H₄³⁺ as an irregular cluster: a lower bound from the local energy of a combination of Slater functions

An electron moves around these fixed nuclei, with positions (x, y, z) in bohr:
  1: charge 1 at (0.5, 1, −0.8)
  2: charge 1 at (−2.9, 0.8, 0.4)
  3: charge 1 at (−0.3, −2.3, −0.1)
  4: charge 1 at (2.7, 0.5, 0.5)
E is the ground-state energy. In atomic units, without the constant repulsion between the nuclei, H = −∇²/2 + V, where V is the sum over the nuclei of −(charge)/(distance from the nucleus). Write Δ for ∇².
A variational calculation with many Gaussians gives E ≈ −1.5165 (computed). The task is to prove a lower bound without a basis set.

Terms that are alike share a coefficient, and are written as sums:
  Σ is over all the nuclei
  Σ_B is over nucleus 2
  Σ_C is over nucleus 3
  Σ_K is over the pair (1, 4), 2.6 apart
  Σ_L is over the pair (1, 3), 3.5 apart
  Σ_M is over the pair (1, 2), 3.6 apart
  Σ_N is over the pair (2, 3), 4.1 apart
  Σ_O is over the pair (3, 4), 4.1 apart
  Σ_T is over the triple (1, 3, 4)
  Σ_U is over the triple (1, 2, 3)
Inside a sum, a, b and d are the electron's distances from the first, second and third nucleus. So |∇a| = 1 and Δa = 2/a, and c = ∇a·∇b is the cosine of the angle between the directions to the two nuclei. Also r² = x² + y² + z².

For a positive function P, which may have cusps but no kink across a surface, the local energy of φ = P is
  W = Hφ/φ = V − ΔP/(2P).
For any state ψ, integration by parts gives ⟨ψ|H − W|ψ⟩ = ∫|∇ψ − ψ∇φ/φ|²/2 ≥ 0, so E ≥ inf W (Barta's inequality). If P is a linear combination of fixed functions, W ≥ a given bound is one linear constraint on the coefficients for each point, so the best bound comes from linear programs, and needs no integrals. Only a few constraints are active. Adding a multiple of f to P changes W at the rate ((V − W)f − Δf/2)/P. The sum of these rates, weighted by the active constraints' Lagrange multipliers, is the rate at which the best bound starts to change, so it gives the coefficient's sign. The exception is an f that outgrows P far away, as a negative coefficient would then make P negative. Limits are for ε → 0⁺. Where W diverges, the constraint is that its leading coefficient is not negative, and the rates are those of that coefficient. The rates use the printed coefficients. Multipliers and optimized values are only computed. The multipliers add up to 1, apart from those where W diverges, and negligible ones are left out. “Proved” means that P > 0 and W ≥ the bound were verified for all configurations by interval arithmetic on boxes, with 1/r as a coordinate far away, and with each pole bounded through its coefficient. Proved bounds are rounded down, and the gaps and their percentages come from the bounds and E as printed.

Far away, W tends to −k²/2 if P falls off as exp(−kr), so the bound can only approach E if k ≤ √(−2E) ≈ 1.74. Start with equal orbitals on all the nuclei, P = Σ(exp(−1.6a)). At a nucleus, W has a pole with coefficient 1.6/P minus the charge. For one nucleus of each kind:
  nucleus 1: P ≈ 1.023, coefficient 0.564
  nucleus 2: P ≈ 1.005, coefficient 0.592
  nucleus 3: P ≈ 1.007, coefficient 0.589
  nucleus 4: P ≈ 1.017, coefficient 0.573
No pole is negative, and E ≥ −2.22 is proved, which leaves a gap of 0.70 to the computed E. W is lowest at (0.7, −0.5, 0.2), 1.8 from nucleus 1, which is constraint (1).

Each new term comes from a scan of simple ones, with exponents and constants sized from the variational calculation. Every candidate in turn is added, with all the coefficients roughly optimized, and is set aside if that fails or makes them very large. One of the rest is picked by how close its bound comes to the computed E, with a penalty for a long formula. The other candidates shown are sampled afterwards, favouring those that gain, but leaving out any that beat it or nearly tie. Pairs of the candidates shown are tried too, though some may be skipped. A pair is kept only if it looks clearly better than those tried that include the term picked and have no tiny coefficient. The search also tries dropping a term that it added earlier. These tries are reported only when they are adopted.

Round 1. About 200 candidates are tried for a term βf, including these:
  f = Σ_U(abd exp(−0.54a − 0.54b − 0.54d)).
  f = x exp(−3√(2 + r²)), Δf = (9r²x/(2 + r²) + 3r²x/((2 + r²)√(2 + r²)) − 15x/√(2 + r²)) exp(−3√(2 + r²)).
  f = Σ_O(exp(−0.32a − 1.28b)), Δf = Σ_O((−0.64/a − 2.56/b + 0.1024(17 + 8c)) exp(−0.32a − 1.28b)).
  f = Σ_T((a + b + d) exp(−0.54a − 0.54b − 0.54d)).
  f = Σ_N(exp(−1.6a − 0.8b)), Δf = Σ_N((−3.2/a − 1.6/b + 3.2 + 2.56c) exp(−1.6a − 0.8b)).
  f = Σ_O((a + b)² exp(−0.8a − 0.8b)), Δf = Σ_O((4(a + b)/a − 1.6(a + b)²/a + 4(a + b)/b − 1.6(a + b)²/b + 4(1 + c) − 6.4(1 + c)(a + b) + 1.28(1 + c)(a + b)²) exp(−0.8a − 0.8b)). It outgrows P far away, so β ≥ 0.
  f = x exp(−3√(5 + r²)), Δf = (9r²x/(5 + r²) + 3r²x/((5 + r²)√(5 + r²)) − 15x/√(5 + r²)) exp(−3√(5 + r²)).
With all the coefficients optimized again:
  f | rate at (1) | best β | bound
  Σ_U(abd exp(−0.54a − 0.54b − 0.54d)) | 1.5 | 0.79 | −2.02
  x exp(−3√(2 + r²)) | 0.14 | no gain (meaning under about 1% of what is left to gain)
  Σ_O(exp(−0.32a − 1.28b)) | 0.16 | 17 | −2.17
  Σ_T((a + b + d) exp(−0.54a − 0.54b − 0.54d)) | 1.9 | 3.8 | −1.88
  Σ_N(exp(−1.6a − 0.8b)) | −0.0018 | no gain
  Σ_O((a + b)² exp(−0.8a − 0.8b)) | 3.9 | 0.58 | −1.94
  x exp(−3√(5 + r²)) | 0.013 | no gain
Keep Σ_T((a + b + d) exp(−0.54a − 0.54b − 0.54d)), so that P = Σ(exp(−1.6a)) + β Σ_T((a + b + d) exp(−0.54a − 0.54b − 0.54d)).
With β = 3, E ≥ −1.89 is proved, which leaves a gap of 0.37.

Round 2. About 200 candidates are tried for a term γf, including these:
  f = Σ_U(exp(−0.54a − 0.54b − 0.54d)).
  f = Σ_M((a + b) exp(−0.8a − 0.8b)), Δf = Σ_M((2/a − 1.6(a + b)/a + 2/b − 1.6(a + b)/b − 3.2(1 + c) + 1.28(1 + c)(a + b)) exp(−0.8a − 0.8b)). It outgrows P far away, so γ ≥ 0.
  f = Σ_C(exp(−1.6a)), Δf = Σ_C((2.56 − 3.2/a) exp(−1.6a)).
  f = Σ_O(a exp(−1.6b)), Δf = Σ_O((2/a − 3.2a/b + 2.56a − 3.2c) exp(−1.6b)). It outgrows P far away, so γ ≥ 0.
  f = Σ_K(exp(−1.6a − 0.8b)), Δf = Σ_K((−3.2/a − 1.6/b + 3.2 + 2.56c) exp(−1.6a − 0.8b)).
  f = Σ_K(exp(−0.8a − 0.8b)/(a + b)), Δf = Σ_K((−1.6/(a(a + b)) − 1.6/(b(a + b)) + 1.28(1 + c)/(a + b) − 2/(a(a + b)²) − 2/(b(a + b)²) + 3.2(1 + c)/(a + b)² + 4(1 + c)/(a + b)³) exp(−0.8a − 0.8b)).
With all the coefficients optimized again:
  f | best γ | bound
  Σ_U(exp(−0.54a − 0.54b − 0.54d)) | 3.9 | −1.725
  Σ_M((a + b) exp(−0.8a − 0.8b)) | 0.55 | −1.718
  Σ_C(exp(−1.6a)) | −0.52 | −1.880
  Σ_O(a exp(−1.6b)) | no gain
  Σ_K(exp(−1.6a − 0.8b)) | no gain
  Σ_K(exp(−0.8a − 0.8b)/(a + b)) | no gain
Keep Σ_M((a + b) exp(−0.8a − 0.8b)), so that P = Σ(exp(−1.6a)) + β Σ_T((a + b + d) exp(−0.54a − 0.54b − 0.54d)) + γ Σ_M((a + b) exp(−0.8a − 0.8b)).
With γ = 0.6 and β = 2, E ≥ −1.72 is proved, which leaves a gap of 0.20.
At the optimum, the active constraints are:
  (1) (1.02, 0.88, −0.39), 0.67 from nucleus 1: multiplier 0.75
  (2) (−2, −1.1, 0.2), 2.1 from nuclei 2 and 3: multiplier 0.25

Round 3. About 200 candidates are tried for a term δf, including these:
  f = z exp(−1.6√(5 + r²))/(5 + r²), Δf = (−8z/((5 + r²)√(5 + r²)) − 10z/(5 + r²)² + 2.56r²z/(5 + r²)² + 8r²z/((5 + r²)²√(5 + r²)) + 8r²z/(5 + r²)³) exp(−1.6√(5 + r²)).
  f = Σ_K(exp(−1.6a)/(1 + b)), Δf = Σ_K((−3.2/(a(1 + b)) + 2.56/(1 + b) − 2/(b(1 + b)²) + 3.2c/(1 + b)² + 2/(1 + b)³) exp(−1.6a)).
  f = Σ_O(exp(−0.8a − 1.6b)), Δf = Σ_O((−1.6/a − 3.2/b + 3.2 + 2.56c) exp(−0.8a − 1.6b)).
  f = Σ_L((a + b) exp(−0.8a − 0.8b)), Δf = Σ_L((2/a − 1.6(a + b)/a + 2/b − 1.6(a + b)/b − 3.2(1 + c) + 1.28(1 + c)(a + b)) exp(−0.8a − 0.8b)).
  f = Σ_C(a² exp(−3a)), Δf = Σ_C((6 − 18a + 9a²) exp(−3a)).
  f = Σ_K(exp(−0.8a − 1.6b)), Δf = Σ_K((−1.6/a − 3.2/b + 3.2 + 2.56c) exp(−0.8a − 1.6b)).
  f = Σ_L((b − a) exp(−1.6b)), Δf = Σ_L((−2/a + 2/b − 6.4 + 3.2a/b − 2.56a + 2.56b + 3.2c) exp(−1.6b)).
With all the coefficients optimized again:
  f | rates at (1), (2) | weighted sum | best δ | bound
  z exp(−1.6√(5 + r²))/(5 + r²) | −0.00041, 0.00032 | −0.00023 | no gain
  Σ_K(exp(−1.6a)/(1 + b)) | 0.11, −0.0029 | 0.082 | 3.1 | −1.676
  Σ_O(exp(−0.8a − 1.6b)) | −0.0038, −0.00048 | −0.0030 | −3.4 | −1.709
  Σ_L((a + b) exp(−0.8a − 0.8b)) | −0.017, 0.11 | 0.015 | no gain
  Σ_C(a² exp(−3a)) | −0.0012, −0.027 | −0.0077 | −0.39 | −1.716
  Σ_K(exp(−0.8a − 1.6b)) | 0.024, −0.00023 | 0.018 | 2.2 | −1.702
  Σ_L((b − a) exp(−1.6b)) | −0.0082, 0.24 | 0.054 | 0.14 | −1.715
Keep Σ_K(exp(−1.6a)/(1 + b)), so that P = Σ(exp(−1.6a)) + β Σ_T((a + b + d) exp(−0.54a − 0.54b − 0.54d)) + γ Σ_M((a + b) exp(−0.8a − 0.8b)) + δ Σ_K(exp(−1.6a)/(1 + b)).
With δ = 3, γ = 1.4 and β = 3, E ≥ −1.681 is proved, which leaves a gap of 0.16.

Round 4. So far k = 1.6. Try other values in P = Σ(exp(−ka)) + β Σ_T((a + b + d) exp(−ka/3 − kb/3 − kd/3)) + γ Σ_M((a + b) exp(−0.5ka − 0.5kb)) + δ Σ_K(exp(−ka)/(1 + b)), with k/3 rounded up to two digits, optimizing the coefficients for each:
  k = 1.2: −1.719
  k = 1.3: −1.699
  k = 1.5: −1.673
  k = 1.6: −1.676
  k = 1.7: −1.731
Keep k = 1.5, so that P = Σ(exp(−1.5a)) + β Σ_T((a + b + d) exp(−0.5a − 0.5b − 0.5d)) + γ Σ_M((a + b) exp(−0.75a − 0.75b)) + δ Σ_K(exp(−1.5a)/(1 + b)).
With δ = 4, γ = 1.2 and β = 1.6, E ≥ −1.674 is proved, which leaves a gap of 0.16.
At the optimum, the active constraints are:
  (1) (0.03, 0.39, −0.53), 0.82 from nucleus 1: multiplier 0.69
  (2) (1.97, 0.5, 0.42), 0.73 from nucleus 4: multiplier 0.31

Round 5. About 190 candidates are tried for a term ηf, including these:
  f = Σ_B(exp(−1.5a)/(5 + a)), Δf = Σ_B((−3/(a(5 + a)) + 2.25/(5 + a) − 2/(a(5 + a)²) + 3/(5 + a)² + 2/(5 + a)³) exp(−1.5a)).
  f = Σ_L(b exp(−1.5a)), Δf = Σ_L((2/b − 3b/a + 2.25b − 3c) exp(−1.5a)).
  f = Σ_M((a − b) exp(−1.5a)), Δf = Σ_M((2/a − 2/b − 6 + 3b/a + 2.25a − 2.25b + 3c) exp(−1.5a)).
  f = Σ_M(a² exp(−1.5b)), Δf = Σ_M((6 − 3a²/b + 2.25a² − 6ac) exp(−1.5b)). It outgrows P far away, so η ≥ 0.
With all the coefficients optimized again:
  f | rates at (1), (2) | weighted sum | best η | bound
  Σ_B(exp(−1.5a)/(5 + a)) | −0.0013, −0.00011 | −0.00093 | −2.3 | −1.671
  Σ_L(b exp(−1.5a)) | −0.29, −0.19 | −0.26 | −0.085 | −1.656
  Σ_M((a − b) exp(−1.5a)) | 0.25, 0.16 | 0.22 | 0.17 | −1.648
  Σ_M(a² exp(−1.5b)) | −0.038, −0.0029 | −0.027 | no gain
Keep Σ_M((a − b) exp(−1.5a)), so that P = Σ(exp(−1.5a)) + β Σ_T((a + b + d) exp(−0.5a − 0.5b − 0.5d)) + γ Σ_M((a + b) exp(−0.75a − 0.75b)) + δ Σ_K(exp(−1.5a)/(1 + b)) + η Σ_M((a − b) exp(−1.5a)).
With η = 0.17, δ = 6, γ = 0.7 and β = 2, E ≥ −1.651 is proved, which leaves a gap of 0.13.

So far, P = Σ(exp(−1.5a)) + 2 Σ_T((a + b + d) exp(−0.5a − 0.5b − 0.5d)) + 0.7 Σ_M((a + b) exp(−0.75a − 0.75b)) + 6 Σ_K(exp(−1.5a)/(1 + b)) + 0.17 Σ_M((a − b) exp(−1.5a))
gives E ≥ −1.651. The gap is 8.9% of the binding energy, −E.

The search went further. Those steps are left out, as each gained little or was not proved, but they did lead to a better bound. The best one proved is E ≥ −1.638, which leaves a gap of 0.12, and comes from
  P = Σ(exp(−1.5a)) + 1.5 Σ_T((a + b + d) exp(−0.5a − 0.5b − 0.5d)) + 0.08 Σ_M((a + b) exp(−0.75a − 0.75b)) + 3 Σ_K(exp(−1.5a)/(1 + b)) + 0.1 Σ_M((a − b) exp(−1.5a)) + 3 Σ_U(exp(−0.5a − 0.5b − 0.5d)).